Casimir inequalities for a spin-1 Heisenberg strip with two sites, one pentagon and one hexagon per cell

Each cell n ∈ ℤ has spins aₙ and bₙ of length 1 (ħ = 1), and

H = Σₙ [aₙ·aₙ₊₁ + aₙ·bₙ₊₁ + bₙ·aₙ₊₂].

Bound the ground-state energy per cell, e, in exact rationals by adding angular momenta.

Bounds and percentage ranges are rounded outwards (lower ends down, upper ends up), but a fraction's decimal after ≈ is rounded to the nearest. The gap and percentages come from the printed bounds.

Averaged over n, let x = ⟨aₙ·aₙ₊₁⟩ and y = ⟨aₙ·bₙ₊₁ + bₙ·aₙ₊₂⟩/2, so that e = x + 2y. A block here is two groups of spins, with one coupling inside each and one between them. The pairs in a group of total length A add up to [A(A + 1) − Σs(s + 1)]/2, and groups of lengths A ≥ B have a scalar product in [−B(A + 1), AB]. A block's lowest level, averaged over its images under the lattice's symmetries, is a linear inequality on the means, and a linear program combines these.

Single bonds give x ≥ −2 and y ≥ −2, so e ≥ −2 − 4 = −6.

Blocks of three spins:
- a₁·(a₂ + b₂) ≥ −1×(2 + 1), so x + y ≥ −3 (the last optimum had −4).
- b₂·(a₁ + a₄) ≥ −1×(2 + 1), so y ≥ −3/2 (was −2).
Then e = (x + y) + y ≥ −3 − 3/2 = −9/2 = −4.5. An optimal point is x = −3/2, y = −3/2.

Blocks of four spins:
- a₃·(b₁ + a₂ + b₄) ≥ −1×(3 + 1), so x + 2y ≥ −4 (was −9/2).
Then e = (x + 2y) ≥ −4. An optimal point is x = −4/3, y = −4/3. Such blocks of five or six gain nothing in x and y alone.

Bring in the uncoupled p = ⟨aₙ·bₙ + bₙ·aₙ₊₁⟩/2, q = ⟨aₙ·bₙ₊₂ + bₙ·aₙ₊₃⟩/2 and r = ⟨bₙ·bₙ₊₃⟩, which must cancel in the end:
- With b₁ + a₂ + b₄ of length 0, 1, 2 or 3, 3 a₃·(b₁ + a₂ + b₄) + b₁·a₂ + b₁·b₄ + a₂·b₄ is at least 0 − 3 = −3, −6 − 2 = −8, −9 + 0 = −9 or −12 + 3 = −9, so 3x + 6y + p + q + r ≥ −9.
- With a₁ + a₂ of length 0, 1 or 2, −2 b₁·(a₁ + a₂) + a₁·a₂ is at least 0 − 2 = −2, −2 − 1 = −3 or −4 + 1 = −3, so x − 4p ≥ −3.
- With b₁ + a₂ of length 0, 1 or 2, −2 b₄·(b₁ + a₂) + b₁·a₂ is at least 0 − 2 = −2, −2 − 1 = −3 or −4 + 1 = −3, so p − 2q − 2r ≥ −3.
Then e = (8/27)(3x + 6y + p + q + r) + (1/9)(x − 4p) + (2/9)y + (4/27)(p − 2q − 2r) ≥ −8/3 − 1/3 − 1/3 − 4/9 = −34/9 ≈ −3.7778. An optimal point is x = −7/9, y = −3/2, p = 5/9, q = 7/9, r = 1.

Bring in the uncoupled t = ⟨aₙ·aₙ₊₂⟩, which must cancel in the end:
- With b₁ + a₂ + a₄ + b₄ of length 0, 1, 2, 3 or 4, 4 a₃·(b₁ + a₂ + a₄ + b₄) + b₁·a₂ + b₁·a₄ + b₁·b₄ + a₂·a₄ + a₂·b₄ + a₄·b₄ is at least −4, −11, −13, −14 or −14, so 8x + 8y + 2p + 2q + r + t ≥ −14.
- With b₁ + a₃ of length 0, 1 or 2, −a₁·(b₁ + a₃) + b₁·a₃ is at least 0 − 2 = −2, −1 − 1 = −2 or −2 + 1 = −1, so y − p − t ≥ −2.
- With b₁ + b₄ of length 0, 1 or 2, 2 a₃·(b₁ + b₄) + b₁·b₄ is at least 0 − 2 = −2, −4 − 1 = −5 or −6 + 1 = −5, so 4y + r ≥ −5.
Then e = (2/17)(8x + 8y + 2p + 2q + r + t) + (1/17)(x − 4p) + (8/17)y + (2/17)(y − p − t) + (2/17)(4y + r) + (2/17)(p − 2q − 2r) ≥ −28/17 − 3/17 − 12/17 − 4/17 − 10/17 − 6/17 = −63/17 ≈ −3.7059. An optimal point is x = −12/17, y = −3/2, p = 39/68, q = 107/136, r = 1, t = −5/68.

All two-group blocks of up to six among seven consecutive spins (ordered a₁, b₁, a₂, …), with 9 unknowns, give e ≥ −81/22 ≈ −3.6818 from 6 inequalities, a separate certificate that is not printed. The uncoupled p, q, r and t were picked with hindsight, by trying subsets of the means in this program's certificate.

From above, take products of blocks in which two groups at full length are coupled to their least total spin. The projection theorem gives the moments, and a bond between blocks has their product. Periods of 1, 2, 3 and 4 cells were searched.
- Single spins, repeated every three cells: point a₁, b₁, b₃ up and a₂, b₂, a₃ down. Then x = (−2×1 + 1)/3 = −1/3 and y = −1, so e ≤ −7/3 ≈ −2.3333.
- Pairs: nothing lower was found.
- Up to five spins, repeated every three cells: couple a₁ + a₃ + b₃ (spin 3) with a₂ to total spin 2, pointing up, so that, for example, ⟨a₁·a₂⟩ = −4/3, ⟨aᶻ₁⟩ = 8/9 and ⟨aᶻ₂⟩ = −2/3; point b₁, b₂ down. Then x = (−2×4/3 + 64/81)/3 = −152/243 and y = (−4×8/9 − 4/3 − 16/27)/6 = −74/81, so e ≤ −596/243 ≈ −2.4527.

Numerically, locally translation-invariant density matrices on 7 spins certify e ≥ −3.471 (0.4 s for the best cluster tried), and a matrix-product state of bond dimension 32 certifies e ≤ −3.212 (1 s). The gap between the rational bounds −81/22 (from all two-group blocks) and −596/243 is 1.23, about 38% of |e| ≈ 3.212. By the numerical bounds, the rational lower bound's own error is 17 to 39% of that gap.

The matrix-product state has x = −0.641, y = −1.286, p = 0.408, q = 0.490, r = 0.793 and t = −0.249 (uncertified). Its excess over −63/17, which includes its own error, is the sum of each inequality's slack times its multiplier:

inequality | slack | multiplier | product
8x + 8y + 2p + 2q + r + t ≥ −14 | 0.924 | 2/17 | 0.109
x − 4p ≥ −3 | 0.727 | 1/17 | 0.043
y ≥ −3/2 | 0.214 | 8/17 | 0.101
y − p − t ≥ −2 | 0.555 | 2/17 | 0.065
4y + r ≥ −5 | 0.649 | 2/17 | 0.076
p − 2q − 2r ≥ −3 | 0.842 | 2/17 | 0.099

These products, from the rounded means, add up to 0.493.

With coupling J on the y bonds, e = x + 2Jy. Keep to coupled pairs. Other blocks then matter too:
- a₂·(a₁ + a₃) ≥ −1×(2 + 1), so x ≥ −3/2.
- a₂·(a₁ + a₃ + b₃) ≥ −1×(3 + 1), so 2x + y ≥ −4.
- a₃·(b₁ + a₂ + a₄ + b₄) ≥ −1×(4 + 1), so x + y ≥ −5/2.

J | optimal x, y | e ≥
0 to 1/2 | −3/2, −1 | −3/2 − 2J
1/2 to 4 | −1, −3/2 | −1 − 3J